Order of two Bloch levels at M in a tetragonal lattice with space group P4₃22

A particle in the infinite continuum has H = −∇² + V, with

V = −0.4 C₁ − 0.4 C₂
C₁ = cos x + cos y
C₂ = sin x sin z + sin y cos z

The coordinates are the phases bᵢ·r of the cell's reciprocal basis, so ∇² = ∂x² + ∂y² + 1.5∂z², with energies in units of ħ²b₁²/2m. Reciprocal vectors G = (h, j, l) have integer entries, and |G|² = h² + j² + 1.5l².

At Bloch vector k = (1/2, 1/2, 0), sector A is odd under (x, y, z) → (−y, −x, −z + 3π/2) and (−x, −y, z + π). Sector B is even under (−y, −x, −z + 3π/2), and odd under (−x, y, −z). Bound their lowest levels, E_A and E_B, and Δ = E_B − E_A.

Bounds are rounded outwards (lower ones down, upper ones up). Percentages, and bounds on Δ for this V, come from the printed numbers.

Term by term V ≥ −(0.4×2 + 0.4×2) = −1.6, and subdividing the cell proves V ≥ v = −0.98.

Sector A has symmetrized waves of kinetic energy 0.5, 2, 2, …, of which eleven are needed.

function | kinetic energy t | mean square
f₁ = sin(x/2 + y/2) | 0.5 | 1/2
f₂ = cos(x/2 + y/2) cos z + cos(x/2 + y/2) sin z | 2 | 1/2
f₃ = cos(x/2 − y/2) cos z + cos(x/2 − y/2) sin z | 2 | 1/2
f₄ = sin(3x/2 + y/2) + sin(x/2 + 3y/2) | 2.5 | 1
f₅ = sin(3x/2 − y/2) − sin(x/2 − 3y/2) | 2.5 | 1
f₆ = cos(3x/2 + y/2) sin z + cos(x/2 + 3y/2) cos z | 4 | 1/2
f₇ = cos(3x/2 − y/2) cos z + cos(x/2 − 3y/2) sin z | 4 | 1/2
f₈ = sin(3x/2 + 3y/2) | 4.5 | 1/2
f₉ = cos(3x/2 + 3y/2) cos z + cos(3x/2 + 3y/2) sin z | 6 | 1/2
f₁₀ = sin(5x/2 + y/2) + sin(x/2 + 5y/2) | 6.5 | 1
f₁₁ = cos(5x/2 + y/2) sin z + cos(x/2 + 5y/2) cos z | 8 | 1/2

C₁f₁ = (1/2) f₄
C₂f₁ = (1/2) f₃ − (1/2) f₆
Vf₁ = −0.2 f₃ − 0.2 f₄ + 0.2 f₆
C₁f₄ = f₁ + (1/2) f₅ + f₈ + (1/2) f₁₀
C₂f₄ = (1/2) f₂ + (1/2) f₇ − (1/2) f₉ − (1/2) f₁₁
Vf₄ = −0.4 f₁ − 0.2 f₂ − 0.2 f₅ − 0.2 f₇ − 0.4 f₈ + 0.2 f₉ − 0.2 f₁₀ + 0.2 f₁₁

So f₁ has energy θ = 0.5, and squared couplings (after normalization) w₃ = 0.2² = 0.04, w₄ = 0.2²×2 = 0.08 and w₆ = 0.2² = 0.04. Orthogonal to f₁ and f₄, H ≥ t + v ≥ 2 − 0.98 = 1.02. So E = 0.382 is a lower bound if the Schur complement of H − E on f₁ and f₄ is nonnegative. Each other function lowers that by at most the product of its couplings over t + v − E, which leaves 1/2 × [[a, b], [b, c]], with
a = 0.118 − 0.04/0.638 − 0.04/2.638 ≥ 0.0401
c = 4.236 − 0.04/0.638 − 0.08/1.138 − 0.04/2.638 − 0.16/3.138 − 0.04/4.638 − 0.08/5.138 − 0.04/6.638 ≥ 4.0066
b = −0.4
As a > 0 and ac ≥ b², E_A ≥ 0.382. From above, f₁ + u f₄ has energy (0.5 − 0.8 u + 5 u²)/(1 + 2 u²), and u = 0.098 gives E_A ≤ 0.461.

Sector B starts at t = 0.5, 2, 2.5, …, of which nine are needed.

function | t | mean square
g₁ = sin(x/2) sin(y/2) | 0.5 | 1/4
g₂ = cos(x/2) sin(y/2) sin z + sin(x/2) cos(y/2) cos z | 2 | 1/4
g₃ = sin(3x/2) sin(y/2) + sin(x/2) sin(3y/2) | 2.5 | 1/2
g₄ = cos(3x/2) sin(y/2) sin z + sin(x/2) cos(3y/2) cos z | 4 | 1/4
g₅ = sin(3x/2) cos(y/2) cos z + cos(x/2) sin(3y/2) sin z | 4 | 1/4
g₆ = sin(3x/2) sin(3y/2) | 4.5 | 1/4
g₇ = cos(3x/2) sin(3y/2) sin z + sin(3x/2) cos(3y/2) cos z | 6 | 1/4
g₈ = sin(5x/2) sin(y/2) + sin(x/2) sin(5y/2) | 6.5 | 1/2
g₉ = cos(5x/2) sin(y/2) sin z + sin(x/2) cos(5y/2) cos z | 8 | 1/4

C₁g₁ = −g₁ + (1/2) g₃
C₂g₁ = (1/2) g₂ − (1/2) g₄
Vg₁ = 0.4 g₁ − 0.2 g₂ − 0.2 g₃ + 0.2 g₄
C₁g₃ = g₁ − (1/2) g₃ + g₆ + (1/2) g₈
C₂g₃ = (1/2) g₂ + (1/2) g₅ − (1/2) g₇ − (1/2) g₉
Vg₃ = −0.4 g₁ − 0.2 g₂ + 0.2 g₃ − 0.2 g₅ − 0.4 g₆ + 0.2 g₇ − 0.2 g₈ + 0.2 g₉

Here θ = 0.5 + 0.4 = 0.9, and w₂ = 0.2² = 0.04, w₃ = 0.2²×2 = 0.08 and w₄ = 0.2² = 0.04. Keeping g₁ and g₃, with E = 0.689 below 2 − 0.98:
a = 0.211 − 0.04/0.331 − 0.04/2.331 ≥ 0.0729
c = 4.022 − 0.04/0.331 − 0.04/2.331 − 0.16/2.831 − 0.04/4.331 − 0.08/4.831 − 0.04/6.331 ≥ 3.7953
|b| = |−0.4 − 0.04/0.331| ≤ 0.5209
As a > 0 and ac ≥ b², E_B ≥ 0.689. From above, g₁ + u g₃ has energy (0.9 − 0.8 u + 5.4 u²)/(1 + 2 u²), and u = 0.11 gives E_B ≤ 0.857.

So far 0.228 ≤ Δ ≤ 0.475, which already puts A lower. Now let P project on a sector's n functions of least kinetic energy, listed above or not. Ritz's upper bound ignores the rest. Schur's lower bound keeps the couplings to them, but lowers V to −0.98 among them. Aronszajn's lowers W = V + 0.98 ≥ 0 to WP(PWP)⁻¹PW, and also bounds the second level, which Temple's inequality needs.

sector | n | Ritz (upper) | Schur | Aronszajn | Temple | (upper − best lower)/splitting | time
A | 1 | 0.50 | 0.35 | 0.37 | 0.19 | 34% | 13 ms
A | 3 | 0.472 | 0.385 | 0.393 | 0.349 | 20% | 25 ms
A | 9 | 0.4209 | 0.4196 | 0.4197 | 0.4164 | 0.31% | 16 ms
A | 20 | 0.419993 | 0.419892 | 0.419894 | 0.419343 | 0.026% | 25 ms
A | 47 | 0.41990360 | 0.41990338 | 0.41990338 | 0.41990099 | 5.7×10⁻⁵% | 38 ms
B | 1 | 0.90 | 0.67 | 0.69 | 0.16 | 54% | 13 ms
B | 3 | 0.816 | 0.801 | 0.801 | 0.785 | 3.9% | 14 ms
B | 7 | 0.80651 | 0.80590 | 0.80591 | 0.80361 | 0.16% | 9 ms
B | 16 | 0.8060038 | 0.8059966 | 0.8059967 | 0.8059443 | 0.0018% | 14 ms

Hence 0.38609310 ≤ Δ ≤ 0.38610042, and A is lower. Among all the levels at this k (uncertified), E_A is shared by bands 2 and 3 and E_B is band 4.

First-order perturbation theory gives Δ = 0.4. Second order gives 0.5 − 0.04/1.5 − 0.08/2 − 0.04/3.5 ≈ 0.4219 for A, which is provably too high, by about 0.52% of |Δ|. For B it gives 0.9 − 0.04/1.5 − 0.08/2 − 0.04/3.5 ≈ 0.8219, which is provably too high, by about 4.1% of |Δ|.

By Hellmann–Feynman, ⟨C⟩ is a level's slope in that term's amplitude. Every term has mean 0 in f₁. The means in the converged states are uncertified, and the last column is proved.

term | mean in state A | in g₁ | in state B | Δ without the term
C₁ | 0.21 | −1 | −0.73 | [−0.000001, 0.000001]
C₂ | 0.20 | 0 | 0.24 | [0.396, 0.397]